Fermions at fillings 2/11, 1/3 and 4/9 of the n = 3 Landau level, with dipolar repulsion

Spin-polarized fermions on the infinite plane are confined to the n = 3 Landau level, with ν particles per flux quantum. Lengths are in magnetic lengths. Parallel dipoles stand side by side in a frozen Gaussian transverse state with oscillator length 0.15. The net contact term is tuned to zero, and the rest falls as 1/r³. The pair potential is v(r) = (4/√π) ∫₀^∞ s² exp(−s²r²) ds/(1 + 0.045s²)^(3/2). The level's form factor is F = 1 − (3/2)x + (3/8)x² − (1/48)x³, with x = k². We bound ε, the least interaction energy per particle less the uniform mean field, in this projected model.

Bounds are rounded outwards: lower ones and their terms down, and upper ones (the trial states' energies) up. Gaps and percentages come from the printed numbers.

The guiding centres Rⱼ have a structure factor s = ⟨|Σⱼ exp(ik·Rⱼ)|²⟩/N ≥ 0, averaged over angles and without the mean density's peak. Write x = k² and [f] = ∫s f exp(−x/2) dx. A particle has on average aₘ = 2ν − 2(−1)ᵐ + [Lₘ] ≥ 0 partners of relative angular momentum m, with Laguerre's Lₘ(x). The statistics make aₘ = 0 for even m. With U = (1 − (3/2)x + (3/8)x² − (1/48)x³)² v̂/(4π), ε = ε₀ + [U]/2, where ε₀ = −½∫U exp(−x/2) dx = −1.55978, rounded down. Since s ≥ 0, any W ≤ U has [W] ≤ [U]. A certificate is a W whose moment the constraints bound from below. Interval arithmetic proves each inequality for all x > 0.

Those are the pair constraints. For three-fermion operators O, ⟨O†O + OO†⟩ ≥ 0 gives matrix conditions on the same unknowns. T2 is for a pair with odd m and a hole with angular momentum j about it, up to some m + j. Its diagonal is aₘ/4 + [ψ] ≥ 1, where ψ = 2(i!/(i + l)!) xˡ Lᵢ⁽ˡ⁾(x)² exp(−x/2), i = min(m, j) and l = |m − j|. T1 is for three particles, up to some total angular momentum, and starts with 3a₁ + a₃ ≥ 16 − 16/(3ν).

ν = 2/11.
W = 0.56L₀ + 0.295L₂ + 0.035L₃ + 0.293L₄ + 0.088L₅ + 0.461L₆ + 0.06L₇ = 1.792 − 5.493x + 11.213x²/2 − 13.407x³/6 + 9.748x⁴/24 − 4.114x⁵/120 + 0.881x⁶/720 − 0.06x⁷/5040 ≤ U

x | 0.5 | 0.9 | 2 | 4.1 | 7 | 9.8 | 15
U | 0.2716 | 0.0084 | 0.9146 | 0.1474 | 4.993 | 11.31 | 75.94
W | 0.1921 | 0.0075 | 0.8344 | 0.1460 | 4.785 | 11.30 | 71.36

So [W] = 2.852 − 3.584ν + 0.035a₃ + 0.088a₅ + 0.06a₇, and ε ≥ −1.55978 + 1.10018 = −0.45960.

ν = 1/3. Use T2 for m = 3 and j = 0, with ψ = (1/3)x³ exp(−x/2). The optimum with pair constraints alone violates it, with a₃/4 + [ψ] = 0.764.
W = 0.484L₀ + 0.281L₂ + 0.00425L₃ + 0.259L₄ + 0.055L₅ + 0.439L₆ + 0.047L₇ + 0.017ψ = 1.56925 − 4.84875x + 9.96975x²/2 − 12.01525x³/6 + 8.764x⁴/24 − 3.676x⁵/120 + 0.768x⁶/720 − 0.047x⁷/5040 + 0.017ψ ≤ U

x | 0.5 | 0.9 | 2 | 4.9 | 7 | 11 | 15
U | 0.2716 | 0.0084 | 0.9146 | 0.0737 | 4.993 | 6.899 | 75.94
W | 0.1632 | 0.0080 | 0.7371 | 0.0690 | 4.797 | 6.866 | 72.91

So [W] = 2.7305 − 3.1385ν + 0.055a₅ + 0.047a₇ + 0.017(a₃/4 + [ψ] − 1), and ε ≥ −1.5598 + 0.8421 = −0.7177.

ν = 4/9. Use T2 for m = 5 and j = 1, with ψ = (1/60)x⁴(5 − x)² exp(−x/2). The optimum with pair constraints alone violates it, with a₅/4 + [ψ] = 0.561.
W = 0.416L₀ + 0.259L₂ + 0.226L₄ + 0.0165L₅ + 0.416L₆ + 0.038L₇ + 0.066ψ = 1.3715 − 4.2665x + 8.818x²/2 − 10.719x³/6 + 7.8785x⁴/24 − 3.3105x⁵/120 + 0.682x⁶/720 − 0.038x⁷/5040 + 0.066ψ ≤ U

x | 0.5 | 0.9 | 2 | 5.3 | 7 | 11.6 | 15
U | 0.2716 | 0.0084 | 0.9146 | 0.4110 | 4.993 | 3.509 | 75.94
W | 0.1379 | 0.0079 | 0.6700 | 0.4053 | 4.842 | 3.445 | 73.72

So [W] = 2.591 − 2.743ν + 0.038a₇ + 0.066(a₅/4 + [ψ] − 1), and ε ≥ −1.55978 + 0.68594 = −0.87384.

Upper bounds come from Hartree–Fock states. Uniform occupation gives νε₀, and each density wave adds its direct energy less its exchange. Each crystal starts as named and is iterated towards self-consistency, which changes its pattern where marked. Two crystals that converged poorly are left out.

State | ν = 2/11 | ν = 1/3 | ν = 4/9
uniform occupation | −0.2835 | −0.519 | −0.6932
stripes | −0.3677 (period 6.7) | −0.620 (period 7.1) | −0.7881 (period 7.4)
triangular Wigner crystal | −0.3484 | −0.527 (relaxed to another pattern) | −0.7187
triangular crystal of 2-particle bubbles | −0.3986 | −0.584 | –
triangular crystal of 3-particle bubbles | −0.3591 | −0.633 | −0.7623
triangular crystal of 4-particle bubbles | – | −0.628 | −0.7809
triangular crystal of 5-particle bubbles | – | −0.598 | −0.7762

Optimized lower bounds follow, first from the pair constraints up to a given m, and last with one group of them left out.

Constraints | ν = 2/11 | ν = 1/3 | ν = 4/9 | Time
s ≥ 0 alone | −1.5598 | −1.560 | −1.5598 | –
m ≤ 1 | −1.5598 | −1.560 | −1.5598 | 0.04 s
m ≤ 3 | −1.5598 | −1.560 | −1.5598 | 0.03 s
m ≤ 5 | −1.5598 | −1.560 | −1.5598 | 0.04 s
m ≤ 7 | −0.4586 | −0.717 | −0.8851 | 0.05 s
m ≤ 11 | −0.4284 | −0.711 | −0.8844 | 0.1 s
m ≤ 15 | −0.4281 | −0.710 | −0.8839 | 0.08 s
m ≤ 19 | −0.4279 | −0.710 | −0.8838 | 0.1 s
pairs and T1 to 15 | −0.4279 | −0.710 | −0.8385 | 0.2 s
pairs and T2 to 4 | −0.4279 | −0.706 | −0.8838 | 0.1 s
pairs and T2 to 10 | −0.4272 | −0.690 | −0.8390 | 0.3 s
pairs and T1 to 15 and T2 to 16 | −0.4250 | −0.686 | −0.8311 | 0.9 s
m ≤ 19 without the statistics' zeros | −0.4279 | −0.711 | −0.8840 | –
m ≤ 19 without aₘ ≥ 0 | −0.5818 | −0.763 | −0.8958 | –

With gaps relative to the best trial state's gain over uniform occupation:
At ν = 2/11, −0.4250 ≤ ε ≤ −0.3986 (23%); T1 and T2 close 9.9% of the gap that pairs leave.
At ν = 1/3, −0.686 ≤ ε ≤ −0.633 (46%); T1 and T2 close 31% of the gap that pairs leave.
At ν = 4/9, −0.8311 ≤ ε ≤ −0.7881 (45%); T1 and T2 close 55% of the gap that pairs leave.

The first amplitudes at the relaxations' optima are uncertified, and 0 means under 0.0005.

m | 1 | 3 | 5 | 7
pseudopotential Vₘ | 0.103 | 0.113 | 0.150 | 0.104
ν = 2/11: aₘ with pair constraints | 0.22 | 0 | 0 | 0
with T1 and T2 | 0.37 | 0 | 0 | 0
in the best trial state | 1.00 | 0.001 | 0.01 | 0.09
ν = 1/3: aₘ with pair constraints | 1.84 | 0 | 0 | 0
with T1 and T2 | 1.40 | 0.88 | 0.02 | 0
in the best trial state | 1.51 | 0.60 | 0.45 | 0.94
ν = 4/9: aₘ with pair constraints | 1.90 | 1.64 | 0 | 0
with T1 and T2 | 1.78 | 1.39 | 0.86 | 0.44
in the best trial state | 2.06 | 1.22 | 1.06 | 1.28